Casimir bounds for a Heisenberg magnet on a graph of twelve sites and 15 bonds

Site i has spin sᵢ and spin vector Sᵢ (ħ = 1). Enclose the lowest eigenvalue E₀ of
  (a) H = 2S₁·S₂ + 2S₁·S₃ + 2S₂·S₄ + S₂·S₅ + S₂·S₆ + 2S₃·S₄ + S₃·S₇ + S₃·S₈ + 2S₅·S₇ + 2S₆·S₉ + 2S₈·S₁₀ + S₉·S₁₁ + S₉·S₁₂ + S₁₀·S₁₁ + S₁₀·S₁₂, with all spins 3/2
  (b) H = S₁·S₂ + S₁·S₃ + S₂·S₄ + S₂·S₅ + 2S₂·S₆ + S₃·S₄ + 2S₃·S₇ + 2S₃·S₈ + 2S₅·S₇ + S₆·S₉ + 2S₈·S₁₀ + 2S₉·S₁₁ + S₉·S₁₂ + 2S₁₀·S₁₁ + 2S₁₀·S₁₂, with spin 1/2 on sites 1, 4, 6, 8, 9 and 10; 5/2 on sites 2, 3, 5, 7, 11 and 12
  (c) H = 2S₁·S₂ + 2S₁·S₃ + 2S₂·S₄ + S₂·S₅ + 2S₂·S₆ + 2S₃·S₄ + S₃·S₇ + 2S₃·S₈ + 3S₅·S₇ + S₆·S₉ + S₈·S₁₀ + 3S₉·S₁₁ + 3S₉·S₁₂ + 3S₁₀·S₁₁ + 3S₁₀·S₁₂, with all spins 1

Bounds are rounded outwards (lower ones down, upper ones up). Percentages come from the rounded numbers as printed.

(a) Giving each term its own lowest eigenvalue, E₀ ≥ −165/2. Larger blocks can do better, and the addition of angular momenta solves some of them.

If the spins of two groups of sites add up to p ≥ q, the scalar product of their spin vectors is at least −q(p + 1). Allowing stars (a site with some of its neighbours), write H as the sum of the left sides in
  2S₅·S₇ ≥ −2·(3/2)·(5/2) = −15/2
  S₆·S₉ ≥ −(3/2)·(5/2) = −15/4
  S₈·S₁₀ ≥ −15/4
  S₂·(S₁ + S₄) ≥ −(3/2)·4 = −6
  S₂·(S₁ + S₄ + S₅ + S₆) ≥ −(3/2)·7 = −21/2
  S₃·(S₁ + S₄) ≥ −6
  S₃·(S₁ + S₄ + S₇ + S₈) ≥ −21/2
  S₉·(S₆ + S₁₁ + S₁₂) ≥ −(3/2)·(11/2) = −33/4
  S₁₀·(S₈ + S₁₁ + S₁₂) ≥ −33/4
The shared terms add up: 1 + 1 = 2 for S₆·S₉, S₈·S₁₀, S₁·S₂, S₂·S₄, S₁·S₃, S₃·S₄. So E₀ ≥ −129/2 = −64.5. Allowing bipartite blocks (two groups with every bond between them) gains nothing.

For an upper bound, take the state with
  S₁ + S₄ + S₆ (spin 9/2) and S₂ + S₃ (spin 3) coupled to spin 3/2 up, with scalar product −33/2 and ⟨S₁ᶻ⟩ = ⟨S₄ᶻ⟩ = ⟨S₆ᶻ⟩ = 11/10, ⟨S₂ᶻ⟩ = ⟨S₃ᶻ⟩ = −9/10
  S₈ + S₁₁ + S₁₂ (spin 9/2) and S₁₀ coupled to spin 3 up, with scalar product −33/4 and ⟨S₈ᶻ⟩ = ⟨S₁₁ᶻ⟩ = ⟨S₁₂ᶻ⟩ = 11/8, ⟨S₁₀ᶻ⟩ = −9/8
  the singlet S₅·S₇ = −15/4
  S₉ᶻ = −3/2
In a group of sites at its largest spin p, Sᵢ acts as sᵢ/p times the group's spin, and an inner bond gives sᵢsⱼ. The moments follow from a rule: if spins p and q are coupled to total spin S with Sᶻ = S, the first has the mean z component [S(S+1) + p(p+1) − q(q+1)]/(2S + 2). A bond between separate factors of the state gives ⟨Sᵢᶻ⟩⟨Sⱼᶻ⟩. This gives ⟨H⟩ = 2·(−11/4) + 2·(−11/4) + 2·(−11/4) − 11/4 + 2·(−11/4) + (−9/10)·(11/8) + 2·(−15/4) + 2·(11/10)·(−3/2) + 2·(−11/4) + (−3/2)·(11/8) + (−3/2)·(11/8) − 11/4 − 11/4 = −51.9125.

Hence −64.5 ≤ E₀ ≤ −51.9125, a gap of 24% of the trial energy's depth below the spectrum's mean (at 0).

(b) Term by term, E₀ ≥ −289/4.

Allowing stars, write H as the sum of the left sides in
  (3/2)S₂·S₆ ≥ −(3/2)·(1/2)·(7/2) = −21/8
  (3/2)S₃·S₈ ≥ −21/8
  S₉·S₁₁ ≥ −(1/2)·(7/2) = −7/4
  (1/2)S₁·(S₂ + S₃) ≥ −(1/2)·(1/2)·6 = −3/2
  (1/2)S₂·(S₁ + S₄ + S₅ + S₆) ≥ −(1/2)·(5/2)·5 = −25/4
  (1/2)S₃·(S₁ + S₄ + S₇ + S₈) ≥ −25/4
  (1/2)S₄·(S₂ + S₃) ≥ −3/2
  (1/2)S₅·(S₂ + S₇) ≥ −(1/2)·(5/2)·6 = −15/2
  (3/2)S₇·(S₃ + S₅) ≥ −(3/2)·(5/2)·6 = −45/2
  S₉·(S₆ + S₁₁ + S₁₂) ≥ −(1/2)·(13/2) = −13/4
  2S₁₀·(S₈ + S₁₁ + S₁₂) ≥ −2·(1/2)·(13/2) = −13/2
Here 3/2 + 1/2 = 2 for S₂·S₆, S₃·S₈; 1 + 1 = 2 for S₉·S₁₁; 1/2 + 1/2 = 1 for S₁·S₂, S₁·S₃, S₂·S₄, S₂·S₅, S₃·S₄; 1/2 + 3/2 = 2 for S₃·S₇, S₅·S₇. So E₀ ≥ −249/4 = −62.25. Allowing bipartite blocks gains nothing.

For an upper bound, take the state with
  S₁₁ + S₁₂ (spin 5) and S₉ + S₁₀ (spin 1) coupled to spin 4 up, with scalar product −6 and ⟨S₉ᶻ⟩ = ⟨S₁₀ᶻ⟩ = −2/5, ⟨S₁₁ᶻ⟩ = ⟨S₁₂ᶻ⟩ = 12/5
  S₂ and S₁ + S₄ + S₆ (spin 3/2) coupled to spin 1 up, with scalar product −21/4 and ⟨S₁ᶻ⟩ = ⟨S₄ᶻ⟩ = ⟨S₆ᶻ⟩ = −1/4, ⟨S₂ᶻ⟩ = 7/4
  S₃ + S₅ (spin 5) and S₇ + S₈ (spin 3) coupled to spin 2 down, with scalar product −18 and ⟨S₃ᶻ⟩ = ⟨S₅ᶻ⟩ = −2, ⟨S₇ᶻ⟩ = 5/3, ⟨S₈ᶻ⟩ = 1/3
This gives ⟨H⟩ = −7/4 + (−1/4)·(−2) − 7/4 + (7/4)·(−2) + 2·(−7/4) + (−2)·(−1/4) + 2·(−15/2) + 2·(−3/2) + 2·(−15/2) + (−1/4)·(−2/5) + 2·(1/3)·(−2/5) + 2·(−3/2) − 3/2 + 2·(−3/2) + 2·(−3/2) = −319/6 ≤ −53.1666.

Hence −62.25 ≤ E₀ ≤ −53.1666, a gap of 17% of the trial energy's depth below the spectrum's mean (at 0).

(c) Term by term, E₀ ≥ −62.

Allowing stars, write H as the sum of the left sides in
  3S₅·S₇ ≥ −3·1·2 = −6
  S₂·(S₁ + S₄ + S₆) ≥ −1·4 = −4
  S₂·(S₁ + S₄ + S₅ + S₆) ≥ −1·5 = −5
  S₃·(S₁ + S₄ + S₈) ≥ −4
  S₃·(S₁ + S₄ + S₇ + S₈) ≥ −5
  S₉·(S₆ + S₁₁ + S₁₂) ≥ −4
  S₁₀·(S₈ + S₁₁ + S₁₂) ≥ −4
  2S₁₁·(S₉ + S₁₀) ≥ −2·1·3 = −6
  2S₁₂·(S₉ + S₁₀) ≥ −6
Here 1 + 1 = 2 for S₁·S₂, S₂·S₄, S₂·S₆, S₁·S₃, S₃·S₄, S₃·S₈; 1 + 2 = 3 for S₉·S₁₁, S₉·S₁₂, S₁₀·S₁₁, S₁₀·S₁₂. So E₀ ≥ −44. Allowing bipartite blocks gains nothing.

For an upper bound, take the state with
  S₁ + S₄ + S₆ + S₈ (spin 4) and S₂ + S₃ (spin 2) coupled to spin 2 up, with scalar product −10 and ⟨S₁ᶻ⟩ = ⟨S₄ᶻ⟩ = ⟨S₆ᶻ⟩ = ⟨S₈ᶻ⟩ = 5/6, ⟨S₂ᶻ⟩ = ⟨S₃ᶻ⟩ = −2/3
  S₁₁ + S₁₂ (spin 2) and S₉ + S₁₀ (spin 2) coupled to spin 0, with scalar product −6
  the singlet S₅·S₇ = −2
This gives ⟨H⟩ = 2·(−5/4) + 2·(−5/4) + 2·(−5/4) + 2·(−5/4) + 2·(−5/4) + 2·(−5/4) + 3·(−2) + 3·(−3/2) + 3·(−3/2) + 3·(−3/2) + 3·(−3/2) = −39.

Hence −44 ≤ E₀ ≤ −39, a gap of 13% of the trial energy's depth below the spectrum's mean (at 0).